Rydberg blockade on a 19-site patch of the kagome lattice, at detuning Δ = 1

19 atoms sit on a triangular grid of spacing 1 (dots are empty):
 1   2   3   .   .   .   .
   .   4   .   5   .   6
 7   8   9  10  11  12  13
  14   .  15   .  16   .
 .   .   .   .  17  18  19
A radius of 1.3 blockades 26 pairs. No such pair may be doubly excited. In units of half the Rabi frequency, H = −Σ σˣᵢ − Δk on the allowed configurations, where k counts excited atoms and Δ = 1. Bound the lowest energy E₀.

Bounds, including those on Hψ/ψ, ⟨k⟩ and the cliques' levels, are rounded outwards (lower ones down, upper ones up). Widths come from the printed bounds.

Keeping the blockade only inside the cliques {1}, {2,3,4}, {5,10,11}, {6,12,13}, {7,8,14}, {9,15}, {16,17,18}, {19} enlarges the space, which can only lower the energy. Each clique is then a superatom whose drive grows as √size, with lowest level −(1 + √(1 + 4×3))/2 > −2.303, −(1 + √(1 + 4×2))/2 = −2 and −(1 + √(1 + 4×1))/2 > −1.619, so E₀ ≥ −5×2.303 − 2 − 2×1.619 = −16.753.

Off-diagonal elements are ≤ 0, so E₀ ≥ min Hψ/ψ for any ψ > 0 (Barta). The N(k) configurations with k excitations leave at most F(k) atoms free to be excited. Take ψ = 0.85ᵏ. Then Hψ/ψ (last column) is lowest for an excited set that leaves the most free:
k | N | such a set | its free atoms | F | −k/0.85 − k − 0.85F ≥
0 | 1 | {} | {1…19} | 19 | −16.15
1 | 19 | {1} | {3…19} | 17 | −16.63
2 | 145 | {1,3} | {5…19} | 15 | −17.11
3 | 575 | {1,3,19} | {5…17} | 13 | −17.58
4 | 1281 | {1,3,17,19} | {5…15} | 11 | −18.06
5 | 1615 | {1,3,5,15,19} | {6,7,8,12,13,14,16,17} | 8 | −17.69
6 | 1105 | {1,3,5,15,17,19} | {6,7,8,12,13,14} | 6 | −18.16
7 | 375 | {1,3,5,6,15,16,19} | {7,8,14} | 3 | −17.79
8 | 49 | {1,3,5,6,7,9,16,19} | {} | 0 | −17.42
So this ψ gives E₀ ≥ −18.16. From above, ψ = 0.95ᵏ weights the rows by N×0.9025ᵏ ≈ 1, 17.1, 118, 423, 850, 967, 597, 183, 21.6. The unrounded weights give ⟨k⟩ ≥ 4.655, so E₀ ≤ −(1 + 2/0.95)⟨k⟩ ≤ −14.45.

Now let ψ be any function of k. Barta gives E₀ ≥ −17.86 if every ratio r(k) = ψ(k+1)/ψ(k) has F(k)r(k) ≤ 17.86 − k − k/r(k−1). Rounding each down:
  r(0) = 17.86/19 → 0.94
  r(1) = (17.86 − 1 − 1/0.94)/17 → 0.929
  r(2) = (17.86 − 2 − 2/0.929)/15 → 0.913
  r(3) = (17.86 − 3 − 3/0.913)/13 → 0.89
  r(4) = (17.86 − 4 − 4/0.89)/11 → 0.851
  r(5) = (17.86 − 5 − 5/0.851)/8 → 0.873
  r(6) = (17.86 − 6 − 6/0.873)/6 → 0.831
  r(7) = (17.86 − 7 − 7/0.831)/3 → 0.812
and finally 17.86 − 8 − 8/0.812 ≈ 0.0078 ≥ 0. This is a tridiagonal eigenproblem with squared off-diagonals (k+1)F(k) = 19, 34, 45, 52, 55, 48, 42, 24. Rayleigh's upper bound replaces F(k) by its mean (k+1)N(k+1)/N(k), giving 19, 2²×145/19 ≈ 30.5, 3²×575/145 ≈ 35.7, 4²×1281/575 ≈ 35.6, 5²×1615/1281 ≈ 31.5, 6²×1105/1615 ≈ 24.6, 7²×375/1105 ≈ 16.6, 8²×49/375 ≈ 8.36.

Or each excited atom brings its own factor:
atoms | neighbours | factor | true occupation ≈
1, 19 | 1: {2} | 1.37 | 0.68
3, 17 | 3: {2,4} | 1.07 | 0.49
5, 15 | 5: {10,11} | 1.03 | 0.49
6, 7, 13, 14 | 6: {12,13} | 0.83 | 0.28
2, 18 | 2: {1,3,4} | 0.38 | 0.02
4, 16 | 4: {2,3,8,9} | 0.85 | 0.14
8, 12 | 8: {4,7,9,14} | 0.7 | 0.09
9, 11 | 9: {4,8,10,15} | 0.83 | 0.14
10 | 10: {5,9,11,15} | 0.34 | 0.02
Of the 5165 configurations, none is worse than the first of these three:
  {1,4,5,6,7,15,16,19} excited, none free: −8 − 2/1.37 − 2/0.85 − 2/1.03 − 2/0.83 ≥ −16.165
  {1,4,6,7,10,16,19} excited, none free: −7 − 2/1.37 − 2/0.85 − 2/0.83 − 1/0.34 ≥ −16.164
  {1,3,5,6,7,9,16,19} excited, none free: −8 − 2/1.37 − 1/1.07 − 1/1.03 − 3/0.83 − 1/0.85 ≥ −16.157
So E₀ ≥ −16.165, against −18.16 with one factor.

Barta's and Rayleigh's bounds, each optimized separately, with parameters counted after symmetry and widths relative to the 7.2908 that driving provably gains below −8:
  ψ(k), from the two tridiagonal eigenvalues (8 parameters): [−17.8580, −14.4941], 46%
  a factor per excited atom (9 parameters): [−16.1355, −15.2605], 12%
  × a function of k (16 parameters, 0.1 s): [−15.9572, −15.2625], 9.5%
  × a factor per free atom (21 parameters, 0.4 s): [−15.4045, −15.2891], 1.6%
  × pair factors at distance 2 in the blockade graph (31 parameters, 1 s): [−15.3793, −15.2894], 1.2%
  eigenvector (all 5165 configurations): [−15.2909, −15.2908]

Elsewhere ψ(k) gives [−4.27, −3.99] at Δ = −4, [−13.05, −10.54] at Δ = 0, [−23.67, −20.01] at Δ = 2 and [−161.20, −160.41] at Δ = 20. For large Δ the ends approach −8Δ − 24/Δ and −8Δ − 8.36/Δ.